The best order of 7 unequal parallel dipoles in a quartic well

7 classical particles move on the x axis: 3 of kind A (moment q = 1, trap energy 0.25x⁴), 2 of kind B (moment q = 3, trap energy 0.75x⁴), 1 of kind C (moment q = 6, trap energy 1.5x⁴) and 1 of kind D (moment q = 9, trap energy 2.25x⁴). A pair at distance r adds qq′/r³. Find the order in the ground state, and enclose its energy E₀.

Bounds, including the cost of other orders, are rounded outwards (lower ones down, upper ones up), and the closest rival's energy down and its slack up. Percentages come from the printed bounds.

In a fixed order each pair energy is convex in x′ − x, so it lies above its tangent at trial positions, a constant force 3qq′/r⁴. The particles then decouple. With G the net force on one from the others, minimizing qx⁴/4 − Gx gives E ≥ E_trial − Σ [qx⁴/4 − Gx + ¾(G⁴/q)^(1/3)] for that whole order. Take AADBCBA at −2.864, −2.235, −1.258, −0.095, 0.962, 2.018, 2.828. For each later particle, a row gives the distance, the pair energy and the force on that particle.
A₁ | 0.629, 4.018, 19.1654 | 1.606, 2.173, 4.0586 | 2.769, 0.141, 0.1531 | 3.826, 0.107, 0.084 | 4.882, 0.026, 0.0158 | 5.692, 0.005, 0.0029
A₂ | 0.977, 9.651, 29.6337 | 2.14, 0.306, 0.4291 | 3.197, 0.184, 0.1723 | 4.253, 0.039, 0.0275 | 5.063, 0.008, 0.0046
D₃ | 1.163, 17.164, 44.2758 | 2.22, 4.936, 6.6697 | 3.276, 0.768, 0.7032 | 4.086, 0.132, 0.0969
B₄ | 1.057, 15.242, 43.2607 | 2.113, 0.954, 1.3545 | 2.923, 0.12, 0.1233
C₅ | 1.056, 15.286, 43.4248 | 1.866, 0.923, 1.4847
B₆ | 0.81, 5.645, 20.9075
particle | G | qx³ | slack
A₁ | −23.4798 | −23.4919 | 3.0×10⁻⁶
A₂ | −11.1018 | −11.1643 | 0.00013
D₃ | −18.0533 | −17.9178 | 0.00021
B₄ | 0.1195 | −0.0026 | 0.042
C₅ | 5.2772 | 5.3417 | 0.00013
B₆ | 24.6183 | 24.6538 | 1.7×10⁻⁵
A₇ | 22.6199 | 22.6172 | 1.6×10⁻⁷
The rows' pair energies sum to 6.47 + 10.188 + 23 + 16.316 + 16.209 + 5.645, and the trap adds 58.406. The minimum for AADBCBA is therefore in [136.191, 136.235].

trial for AADBCBA | lower | upper | gap/E₀
equal spacing 0.9 from −2.8, matched to the equilibrium | −56 | 160 | 159%
equilibrium rounded to 0.1 | 92 | 138 | 34%
equilibrium rounded to 0.01 | 134.8 | 136.3 | 1.1%
equilibrium rounded to 0.001 | 136.191 | 136.235 | 0.032%

The closest rival, AACBDBA, taken at −2.886, −2.264, −1.39, −0.333, 0.836, 2.005, 2.819, has the unbalanced forces 0.03, −0.172, 0.233, −0.138, 0.026, 0.047, −0.0004, so it can't go below its energy less its slack, 136.610 − 0.010 = 136.6. Certifying all 210 orders (up to reflection) at their equilibria, in interval arithmetic, took 0.3 s. The table has the lowest 14 and the highest two.
rank | order | spacings | E, at least
1 | AADBCBA | 0.63, 0.98, 1.16, 1.06, 1.06, 0.81 | 136.2341
2 | AACBDBA | 0.62, 0.87, 1.06, 1.17, 1.17, 0.81 | 136.609
3 | ABCADBA | 0.81, 1.06, 0.85, 0.94, 1.17, 0.81 | 136.991
4 | AADCBBA | 0.63, 0.98, 1.35, 1.05, 0.89, 0.81 | 137.92
5 | AABCDBA | 0.61, 0.73, 1.05, 1.37, 1.17, 0.82 | 138.24
6 | AABDCBA | 0.61, 0.73, 1.16, 1.37, 1.07, 0.81 | 138.37
7 | AADBBCA | 0.63, 0.97, 1.14, 0.89, 1.03, 0.98 | 138.41
8 | AACDBBA | 0.62, 0.88, 1.35, 1.16, 0.90, 0.81 | 138.53
9 | AABDBCA | 0.61, 0.72, 1.15, 1.16, 1.05, 0.98 | 139.16
10 | ABADCBA | 0.80, 0.71, 0.92, 1.36, 1.06, 0.81 | 139.21
11 | ABACDBA | 0.80, 0.70, 0.83, 1.36, 1.17, 0.81 | 139.58
12 | ABDABCA | 0.81, 1.16, 0.92, 0.70, 1.03, 0.98 | 139.63
13 | AACBBDA | 0.61, 0.86, 1.03, 0.88, 1.14, 1.09 | 139.72
14 | AABCBDA | 0.60, 0.72, 1.03, 1.05, 1.15, 1.10 | 139.95
209 | CAAABBD | 0.75, 0.49, 0.48, 0.63, 0.82, 1.07 | 175.65
210 | CBAAABD | 0.97, 0.62, 0.48, 0.48, 0.63, 1.06 | 177.11
The first equilibrium's energy is at most 136.2342. So 136.2341 ≤ E₀ ≤ 136.2342, and the ground state is AADBCBA. Any inequivalent order costs at least 0.37 more, about 0.27% of E₀.